A lower bound worked in full for HNPNH, (5e, 4o)

The model geometry is planar C2v, with these bond lengths in Å: each P–N 1.56; N1–H1, N2–H2 1.01. Angles: N2–P–N1 120°, H1–N1–P 120°. Dihedral: N2–P–N1–H1 180°. H is the Coulomb Hamiltonian of 5 electrons in the 4 natural orbitals of a ²A₂ CASSCF/cc-pVDZ solution, with 13 inner orbitals (7 a₁, 1 b₁, 5 b₂) kept full.

Orbitals (C2v labels; main atomic weights):
1 (a₁): on P; P 3s 50%, P 3p 39%
2 (b₁): π(P–N); N 2p 53%, P 3p 46%
3 (a₂): nonbonding π; N 2p 98%
4 (b₁): π*(P–N); P 3p 53%, N 2p 47%

With E_pq = Σ_σ a†_pσ a_qσ, and leaving out the constant energy of the nuclei and inner orbitals, H = Σ h_pq E_pq + ½ Σ (pq|rs)(E_pq E_rs − δ_qr E_ps). The integrals below, rounded to whole millihartrees (mEh), define this finite model, whose lower bounds say nothing about the continuum. Those not related to them by permutation symmetry are zero.
h₁₁ = −1834, h₂₂ = −1740, h₃₃ = −1571, h₄₄ = −1441, h₂₄ = 78
(11|11) = 496, (22|22) = 367, (33|33) = 425, (44|44) = 379, (11|22) = 322, (11|33) = 272, (11|44) = 350, (22|33) = 367, (22|44) = 365, (33|44) = 367
(12|12) = 24, (13|13) = 4, (14|14) = 50, (23|23) = 139, (24|24) = 80, (34|34) = 115
(11|24) = −66, (12|14) = −31, (22|24) = 6, (23|34) = 119, (24|33) = 72, (24|44) = 3

Enclose its lowest doublet energy E by a trial state and a certificate short enough to check.

Energy bounds are rounded outwards (lower ones down, upper ones up), and floors on eigenvalues and the certificate's constant are rounded down. Gaps come from the printed energies.

The determinant Φ with occupations |2210⟩ has E₀ = 2h₁₁ + 2h₂₂ + h₃₃ + (11|11) + (22|22) + 4(11|22) + 2(11|33) + 2(22|33) − 2(12|12) − (13|13) − (23|23) = −5481. These orthogonal functions have its spin:
E₃₂E₄₃Φ, with squared norm 2 and coupling to Φ −h₂₄ − 2(11|24) + (12|14) − (22|24) + 2(23|34) − (24|33) = 183
E₄₂²Φ/2, with coupling to Φ (24|24) = 80, lies −2h₂₂ + 2h₄₄ − (22|22) + (44|44) − 4(11|22) + 4(11|44) − 2(22|33) + 2(33|44) + 2(12|12) − 2(14|14) + (23|23) − (34|34) = 694 above it
E₄₁²Φ/2, with coupling to Φ (14|14) = 50
On Φ and these, H − E₀ has the lower triangle [0; 183, 1015; 80, −171, 694; 50, −31, 24, 808]. The coefficients 1, −0.19, −0.15, −0.06 give E ≤ −5481 − 54.3965/1.0983 ≤ −5530.52. Full CI, which is numerically exact, gives E ≤ −5539.779, so the correlation energy E₀ − E is 58.779 mEh.

On 5 electrons, H is a sum over pairs of K = (h + h′)/4 + v, where h and h′ act on the pair's two electrons and v is their repulsion. A doublet has on average 4 singlet and 6 triplet pairs. Each costs at least K's lowest eigenvalue for its spin (the D condition). The normalized pair 11 has 2×(−1834)/4 + 496 = −421.0, and 12 has (−1834 − 1740)/4 + 322 ± 24. Here are K's blocks, as rounded lower triangles, each with a floor on its eigenvalues that was proved by exact elimination.
Singlet 11, 22, 24, 33, 44: [−421.0; 24.0, −503.0; −43.8, 36.1, −350.3; 4.0, 139.0, 168.3, −360.5; 50.0, 80.0, 31.8, 115.0, −341.5] ≥ −606.5
Singlet 12, 14: [−547.5; −77.5, −418.8] ≥ −583.9
Singlet 13: at least −575.3
Singlet 23, 34: [−321.8; 210.5, −271.0] ≥ −508.5
Triplet 12, 14: [−595.5; −15.5, −518.8] ≥ −598.6
Triplet 13: at least −583.3
Triplet 23, 34: [−599.8; 27.5, −501.0] ≥ −607.0
Triplet 24: at least −510.3
So E ≥ −4×606.5 − 6×607.0 = −6068.0, a gap of 899% of the correlation energy.

Holes give the Q condition. The full shell has the Fock elements F₁₁ = −1834 + 496 + 2×322 − 24 + 2×272 − 4 + 2×350 − 50 = 472, F₂₂ = −1740 + 367 + 2×322 − 24 + 2×367 − 139 + 2×365 − 80 = 492, F₃₃ = −1571 + 425 + 2×272 − 4 + 2×367 − 139 + 2×367 − 115 = 608, F₄₄ = −1441 + 379 + 2×350 − 50 + 2×365 − 80 + 2×367 − 115 = 857 and F₂₄ = 11, and the energy tr(h + F) = −4157. Its 3 holes have −F for h and the same repulsion, and form 1.5 singlet and 1.5 triplet pairs.
Singlet 11, 22, 24, 33, 44: [24.0; 24.0, −125.0; −43.8, 0.7, −229.5; 4.0, 139.0, 168.3, −183.0; 50.0, 80.0, −3.5, 115.0, −478.0] ≥ −534.3
Singlet 12, 14: [−136.0; −102.5, −264.5] ≥ −321.3
Singlet 13: −264.0
Singlet 23, 34: [−44.0; 185.5, −250.5] ≥ −359.6
Triplet 12, 14: [−184.0; −40.5, −364.5] ≥ −373.2
Triplet 13: −272.0
Triplet 23, 34: [−322.0; 52.5, −480.5] ≥ −496.4
Triplet 24: −389.5
So E ≥ −4157 − 1.5×534.3 − 1.5×496.4 ≥ −5703.1, a gap of 278%.

Subtracting squares first does better. Let γ_pq = ⟨E_pq⟩ and Γ_pq,rs = Σ_στ ⟨a†_pσ a†_qτ a_sτ a_rσ⟩ = Γ_qp,sr = Γ_rs,pq in a real state, so that ⟨H⟩ = Σ h_pq γ_pq + ½ Σ (pr|qs) Γ_pq,rs. ‖B‖² is ⟨B†B⟩ summed over any spin components, P†_pq = a†_p↑a†_q↓ + a†_q↑a†_p↓ (one term if p = q), and T†_pq creates a normalized triplet pair.
s₁ = ‖P†₂₃ + 0.43P†₃₄‖² = 2.3698 − γ₂₂ − 1.1849γ₃₃ − 0.1849γ₄₄ − 0.86γ₂₄ + Γ₂₃,₂₃ + Γ₂₃,₃₂ + 0.1849Γ₃₄,₃₄ + 0.1849Γ₃₄,₄₃ + 0.86Γ₂₃,₃₄ + 0.86Γ₂₃,₄₃
s₂ = ‖P†₁₁ + 0.11P†₄₄ + 0.07P†₂₂‖² = 1.017 − γ₁₁ − 0.0049γ₂₂ − 0.0121γ₄₄ + 0.5Γ₁₁,₁₁ + 0.00245Γ₂₂,₂₂ + 0.00605Γ₄₄,₄₄ + 0.07Γ₁₁,₂₂ + 0.11Γ₁₁,₄₄ + 0.0077Γ₂₂,₄₄
s₃ = ‖P†₂₂ + 0.36P†₃₃ + 0.24P†₄₄‖² = 1.1872 − γ₂₂ − 0.1296γ₃₃ − 0.0576γ₄₄ + 0.5Γ₂₂,₂₂ + 0.0648Γ₃₃,₃₃ + 0.0288Γ₄₄,₄₄ + 0.36Γ₂₂,₃₃ + 0.24Γ₂₂,₄₄ + 0.0864Γ₃₃,₄₄
s₄ = ‖E₃₄ + 0.53E₂₃ + 0.36E₃₂ + 0.26E₄₃‖² = 0.1296γ₂₂ + 0.3485γ₃₃ + γ₄₄ + 0.72γ₂₄ + 0.4105Γ₂₃,₃₂ + 1.0676Γ₃₄,₄₃ + 0.3816Γ₂₂,₃₃ + 0.9956Γ₂₃,₃₄ + 1.2472Γ₂₄,₃₃ + 0.52Γ₃₃,₄₄
s₅ = ‖P†₁₂ − 0.45P†₁₄‖² = 2.405 − 1.2025γ₁₁ − γ₂₂ − 0.2025γ₄₄ + 0.9γ₂₄ + Γ₁₂,₁₂ + Γ₁₂,₂₁ + 0.2025Γ₁₄,₁₄ + 0.2025Γ₁₄,₄₁ − 0.9Γ₁₂,₁₄ − 0.9Γ₁₂,₄₁
s₆ = ‖T†₁₂ − 0.35T†₁₄‖² = 3.3675 − 1.68375γ₁₁ − 1.5γ₂₂ − 0.18375γ₄₄ + 1.05γ₂₄ + 0.5Γ₁₂,₁₂ − 0.5Γ₁₂,₂₁ + 0.06125Γ₁₄,₁₄ − 0.06125Γ₁₄,₄₁ − 0.35Γ₁₂,₁₄ + 0.35Γ₁₂,₄₁
s₇ = ‖P†₁₃‖² = 2 − γ₁₁ − γ₃₃ + Γ₁₃,₁₃ + Γ₁₃,₃₁
s₈ = ‖P†₁₄ + 0.45P†₁₂‖² = 2.405 − 1.2025γ₁₁ − 0.2025γ₂₂ − γ₄₄ − 0.9γ₂₄ + 0.2025Γ₁₂,₁₂ + 0.2025Γ₁₂,₂₁ + Γ₁₄,₁₄ + Γ₁₄,₄₁ + 0.9Γ₁₂,₁₄ + 0.9Γ₁₂,₄₁

In ⟨H⟩ − 143.3s₁ − 357s₂ − 244s₃ − 86s₄ − 111.2s₅ − 88.6s₆ − 48.5s₇ − 8s₈, these coefficients change:
constant: −2.3698×143.3 − 1.017×357 − 1.1872×244 − 2.405×111.2 − 3.3675×88.6 − 2×48.5 − 2.405×8 ≥ −1674.38
γ₁₁: −1834 + 357 + 1.2025×111.2 + 1.68375×88.6 + 48.5 + 1.2025×8 ≈ −1135.98
γ₂₂: −1740 + 143.3 + 0.0049×357 + 244 − 0.1296×86 + 111.2 + 1.5×88.6 + 0.2025×8 ≈ −1116.38
γ₃₃: −1571 + 1.1849×143.3 + 0.1296×244 − 0.3485×86 + 48.5 ≈ −1351.05
γ₄₄: −1441 + 0.1849×143.3 + 0.0121×357 + 0.0576×244 − 86 + 0.2025×111.2 + 0.18375×88.6 + 8 ≈ −1435.33
γ₂₄: 156 + 0.86×143.3 − 0.72×86 − 0.9×111.2 − 1.05×88.6 + 0.9×8 ≈ 31.41
Γ₁₁,₁₁: 248 − 0.5×357 = 69.5
Γ₁₂,₁₂: 322 − 111.2 − 0.5×88.6 − 0.2025×8 = 164.88
Γ₁₂,₂₁: 24 − 111.2 + 0.5×88.6 − 0.2025×8 = −44.52
Γ₁₃,₁₃: 272 − 48.5 = 223.5
Γ₁₃,₃₁: 4 − 48.5 = −44.5
Γ₁₄,₁₄: 350 − 0.2025×111.2 − 0.06125×88.6 − 8 ≈ 314.06
Γ₁₄,₄₁: 50 − 0.2025×111.2 + 0.06125×88.6 − 8 ≈ 24.91
Γ₂₂,₂₂: 183.5 − 0.00245×357 − 0.5×244 ≈ 60.63
Γ₂₃,₂₃: 367 − 143.3 = 223.7
Γ₂₃,₃₂: 139 − 143.3 − 0.4105×86 ≈ −39.6
Γ₃₃,₃₃: 212.5 − 0.0648×244 ≈ 196.69
Γ₃₄,₃₄: 367 − 0.1849×143.3 ≈ 340.5
Γ₃₄,₄₃: 115 − 0.1849×143.3 − 1.0676×86 ≈ −3.31
Γ₄₄,₄₄: 189.5 − 0.00605×357 − 0.0288×244 ≈ 180.31
Γ₁₁,₂₂: 24 − 0.07×357 = −0.99
Γ₁₁,₄₄: 50 − 0.11×357 = 10.73
Γ₁₂,₁₄: −132 + 0.9×111.2 + 0.35×88.6 − 0.9×8 = −8.11
Γ₁₂,₄₁: −62 + 0.9×111.2 − 0.35×88.6 − 0.9×8 = −0.13
Γ₂₂,₃₃: 139 − 0.36×244 − 0.3816×86 ≈ 18.34
Γ₂₂,₄₄: 80 − 0.0077×357 − 0.24×244 ≈ 18.69
Γ₂₃,₃₄: 238 − 0.86×143.3 − 0.9956×86 ≈ 29.14
Γ₂₃,₄₃: 144 − 0.86×143.3 ≈ 20.76
Γ₂₄,₃₃: 238 − 1.2472×86 ≈ 130.74
Γ₃₃,₄₄: 115 − 0.0864×244 − 0.52×86 ≈ 49.2
Sharing each, unrounded, among its equal moments gives new integrals, and a new K.
Singlet 11, 22, 24, 33, 44: [−428.99; −0.99, −436.94; −43.84, 14.04, −192.93; 4.00, 18.34, 92.45, −282.15; 10.73, 18.69, 9.79, 49.20, −357.04] ≥ −442.78
Singlet 12, 14: [−442.73; −0.19, −303.86] ≥ −442.74
Singlet 13: at least −442.76
Singlet 23, 34: [−432.76; 28.88, −359.40] ≥ −442.77
Triplet 12, 14: [−353.69; −0.06, −353.68] ≥ −353.75
Triplet 13: at least −353.76
Triplet 23, 34: [−353.55; 0.26, −352.78] ≥ −353.64
Triplet 24: at least −352.93
So E ≥ −1674.38 − 4×442.78 − 6×353.76 = −5568.06, a gap of 48%, and with the short trial state −5568.06 ≤ E ≤ −5530.52.

What each square buys, with the weights optimized afresh each time:
square | E ≥ with those up to it | E ≥ with all but it
s₁ | −5872 | −5771
s₂ | −5790 | −5789
s₃ | −5729.2 | −5733.8
s₄ | −5713.2 | −5685.9
s₅ | −5682.3 | −5707.2
s₆ | −5622.0 | −5657.5
s₇ | −5574.0 | −5620.2
s₈ | −5567.6 | −5574.0

A semidefinite program over all squares of aa, a†a† and a†a (DQG) certifies −5541.353 (a gap of 2.7%, in 0.02 s). Adding T1 and T2′, the sums of two squares of cubic operators whose three-electron terms cancel, gives −5539.780 (exact but for rounding).